A correlation in the Ising antiferromagnet in a field on the kagome lattice

The infinite kagome lattice has sites A, B and C in each cell (x,y). The bonds are A–B, A–B(−1,0), A–C, A–C(0,−1), B–C, B–C(1,−1) and their translates, where a bare letter means cell 0. Each site has a spin + or −, and δᵢⱼ is 1 for equal spins and 0 otherwise, while uᵢ is 1 for + and 0 for −. The Boltzmann weight has a factor (3/5)^δᵢⱼ for each bond and (4/3)^uᵢ for each site. Up to a shift of the energy's zero, that is H = −ΣJσᵢσⱼ − hΣσᵢ with βJ = −0.255 and βh = 0.144. Bound ⟨δᵢⱼ⟩ on sites A and B, averaged over the lattice's symmetries, in any periodic Gibbs state.

Bounds are rounded outwards (lower ones down, upper ones up), and the gaps between them come from the printed numbers.

Averaging over lattice symmetries keeps a state Gibbs. In a Gibbs state any finite set of free sites has Boltzmann probabilities given its boundary (the Dobrushin–Lanford–Ruelle equations), but the boundary's distribution is unknown. So any quantity's average lies between its least and greatest conditional mean, and terms that average to zero by symmetry may be added to it first. The tables give these conditional means, with one boundary state for each distinct row of means, and in each ⟨X⟩ is the wanted average.

Let site 0 = A be free, with the boundary 1 = B, 2 = B(−1,0), 3 = C, 4 = C(0,−1). Take X = (δ₀₁ + δ₀₂ + δ₀₃ + δ₀₄)/4, Y = (δ₁₃ + δ₂₄)/2, V = u₀ and W = (u₁ + u₂ + u₃ + u₄)/4. By symmetry ⟨X⟩ = ⟨Y⟩ and ⟨V⟩ = ⟨W⟩.
boundary | odds +:− | X | Y | V | W | X − (5/18)(X − Y) + (1/39)(V − W) | X − (1/6)(V − W)
++++ | 108:625 | 108/733 | 1 | 108/733 | 1 | 0.3623 | 0.289
+++− | 12:25 | 61/148 | 1/2 | 12/37 | 3/4 | 0.426 | 0.483
++−− | 4:3 | 1/2 | 0 | 4/7 | 1/2 | 0.363 | 41/84
+−+− | 4:3 | 1/2 | 1 | 4/7 | 1/2 | 0.641 | 41/84
+−−− | 100:27 | 181/508 | 1/2 | 100/127 | 1/4 | 0.410 | 0.267
−−−− | 2500:243 | 0.089 | 1 | 0.911 | 0 | 0.365 | −0.063
X − (5/18)(X − Y) + (1/39)(V − W) is least at ++++, so ⟨X⟩ ≥ 0.3623. X − (1/6)(V − W) is greatest at ++−− and +−+−, so ⟨X⟩ ≤ 41/84.

Let sites 0 = B(−1,0) and 1 = A be free, with the boundary 2 = A(−1,0), 3 = C(−1,0), 4 = C(0,−1), 5 = B, 6 = C. Take X = δ₀₁, Y = (δ₀₄ + δ₁₄)/2, V = (δ₂₃ + δ₅₆)/2 and W = (δ₀₂ + δ₀₃ + δ₀₄ + δ₁₄ + δ₁₅ + δ₁₆ + δ₂₃ + δ₅₆)/8. By symmetry ⟨X⟩ = ⟨Y⟩, ⟨X⟩ = ⟨V⟩ and ⟨X⟩ = ⟨W⟩.
boundary | odds ++:+−:−+:−− | X | Y | V | W | X + (5/42)(X − Y) + (1/11)(X − V) − (157/158)(X − W) | X + (13/123)(X − Y) + (13/80)(X − V) − (24/31)(X − W)
+++++ | 1296:7500:7500:15625 | 0.530 | 0.276 | 1 | 0.457 | 0.445 | 0.424
++++− | 432:900:2500:1875 | 0.404 | 164/439 | 1/2 | 0.402 | 0.397 | 0.390
+++−− | 432:324:2500:675 | 0.2816 | 0.4691 | 1 | 0.4789 | 0.3900 | 0.298
++−++ | 48:100:100:75 | 123/323 | 175/323 | 1 | 397/646 | 0.538 | 0.444
++−+− | 48:36:100:27 | 75/211 | 95/211 | 1/2 | 195/422 | 0.437 | 0.404
++−−− | 1200:324:2500:243 | 0.3382 | 0.3879 | 1 | 0.4695 | 0.403 | 0.327
+−++− | 48:100:100:75 | 123/323 | 148/323 | 0 | 0.3646 | 0.3901 | 0.422
+−+−− | 48:36:100:27 | 75/211 | 116/211 | 1/2 | 195/422 | 0.425 | 0.394
+−−+− | 400:300:300:81 | 0.44496 | 0.35245 | 0 | 0.33811 | 0.3903 | 0.444
+−−−− | 10000:2700:7500:729 | 0.513 | 0.279 | 1/2 | 0.361 | 0.391 | 0.422
−−+−− | 400:300:300:81 | 0.4450 | 0.6475 | 1 | 0.5881 | 0.513 | 0.444
−−−−− | 250000:67500:67500:6561 | 0.655 | 0.189 | 1 | 0.392 | 0.418 | 0.4446
X + (5/42)(X − Y) + (1/11)(X − V) − (157/158)(X − W) is least at +++−−, so ⟨X⟩ ≥ 0.3900. X + (13/123)(X − Y) + (13/80)(X − V) − (24/31)(X − W) is greatest at −−−−−, so ⟨X⟩ ≤ 0.4446.

Let sites 0 = A, 1 = B and 2 = A(1,0) be free, with the boundary 3 = B(−1,0), 4 = C, 5 = C(0,−1), 6 = C(1,−1), 7 = B(1,0), 8 = C(1,0). Take X = (δ₀₁ + δ₁₂)/2, Y = (δ₀₄ + δ₂₆)/2, V = (δ₁₄ + δ₁₆)/2 and W = (δ₃₅ + δ₇₈)/2. By symmetry ⟨X⟩ = ⟨Y⟩, ⟨X⟩ = ⟨V⟩ and ⟨X⟩ = ⟨W⟩.
boundary | X | Y | V | W | X − (5/22)(X − Y) − (8/37)(X − V) − (1/38)(X − W) | X − (7/44)(X − Y) − (11/48)(X − V) + (1/27)(X − W)
++++++ | 0.4349 | 0.2437 | 0.4557 | 1 | 0.411 | 0.388
+++++− | 0.425 | 0.363 | 0.401 | 1/2 | 0.408 | 0.407
++++−− | 0.415 | 0.488 | 0.344 | 1 | 0.432 | 0.389
+++−++ | 0.346 | 0.399 | 1/2 | 1 | 0.409 | 0.366
+++−+− | 0.394 | 0.280 | 1/2 | 1/2 | 0.394 | 0.396
+++−−− | 0.429 | 0.192 | 1/2 | 1 | 0.406 | 0.386
++−++− | 0.39217 | 0.48516 | 0.34914 | 0 | 0.39368 | 0.412
++−+−− | 0.358 | 0.611 | 0.296 | 1/2 | 0.406 | 0.379
++−−++ | 0.366 | 1/2 | 1/2 | 1/2 | 0.429 | 0.413
++−−+− | 107/275 | 211/550 | 1/2 | 0 | 0.402 | 0.428
++−−−− | 0.4056 | 0.2996 | 1/2 | 1/2 | 0.404 | 0.407
+−++−− | 107/275 | 339/550 | 1/2 | 1 | 0.481 | 0.428
+−+−++ | 0.345 | 0.628 | 0.195 | 1 | 0.394 | 0.331
+−+−+− | 0.418 | 0.497 | 0.236 | 1/2 | 0.399 | 0.386
+−+−−− | 0.476 | 0.394 | 0.269 | 1 | 0.426 | 0.396
+−−+−− | 0.384 | 1/2 | 1/2 | 1/2 | 0.438 | 0.425
+−−−+− | 0.470 | 0.367 | 0.283 | 0 | 0.394 | 0.428
+−−−−− | 0.5103 | 0.2662 | 0.3198 | 1/2 | 0.413 | 0.4282
−+−+−− | 0.301 | 0.734 | 0.247 | 1 | 0.406 | 0.332
−+−−−− | 0.380 | 0.418 | 1/2 | 1 | 0.431 | 0.391
−−−−−− | 0.537 | 0.168 | 0.359 | 1 | 0.427 | 0.420
X − (5/22)(X − Y) − (8/37)(X − V) − (1/38)(X − W) is least at ++−++−, so ⟨X⟩ ≥ 0.3936. X − (7/44)(X − Y) − (11/48)(X − V) + (1/27)(X − W) is greatest at +−−−−−, so ⟨X⟩ ≤ 0.4282.

Using every such identity gives a linear program for the boundary states' probabilities. Each row below adds one set of free sites, which replaces any that it contains. Gaps are relative to |⟨δᵢⱼ⟩ − 1/2|, the distance from random states, which is 0.0926 at the last row's midpoint.
region added | unknowns | ⟨δᵢⱼ⟩ ≥ | ⟨δᵢⱼ⟩ ≤ | gap | time
each single site | 7 | 0.363 | 0.488 | 135% | 0.01 s
B(−1,0), A | 20 | 0.393 | 0.436 | 46% | 0.02 s
C(0,−1), B(−1,0), A | 16 | 0.398 | 0.436 | 41% | 0.01 s
A, B, A(1,0) | 52 | 0.398 | 0.420 | 24% | 0.04 s
A, C, B(−1,1), A(0,1) | 128 | 0.4039 | 0.4115 | 8.2% | 0.1 s
B(0,−1), C(0,−1), A(1,−1), A, B | 200 | 0.4039 | 0.4114 | 8.1% | 0.3 s
B(0,−1), C(0,−1), A(1,−1), C(1,−1), A, B | 141 | 0.4039 | 0.4114 | 8.1% | 0.1 s
A, B, C, A(1,0), C(1,0), A(0,1), B(0,1) | 72 | 0.4055 | 0.4094 | 4.2% | 0.2 s
A, B, C, A(1,0), C(1,0), A(0,1), B(0,1), A(1,1) | 76 | 0.4055 | 0.4089 | 3.7% | 0.3 s
A, B, C, A(1,0), B(1,0), C(1,0), A(0,1), B(0,1), C(0,1) | 180 | 0.4068 | 0.4081 | 1.4% | 2 s

In row 8, the range is [0.3695, 0.4911] from one region and its own symmetries alone, [0.3869, 0.4384] with identities between single sites and [0.4055, 0.4095] with those between pairs. With the weight (3/5)^(δᵢⱼ) changed to w^(δᵢⱼ), row 8 gives [0.3453, 0.3498] at w = 1/4, [0.3651, 0.3714] at w = 2/5, [0.4426, 0.4439] at w = 3/4 and [0.4645, 0.4650] at w = 5/6.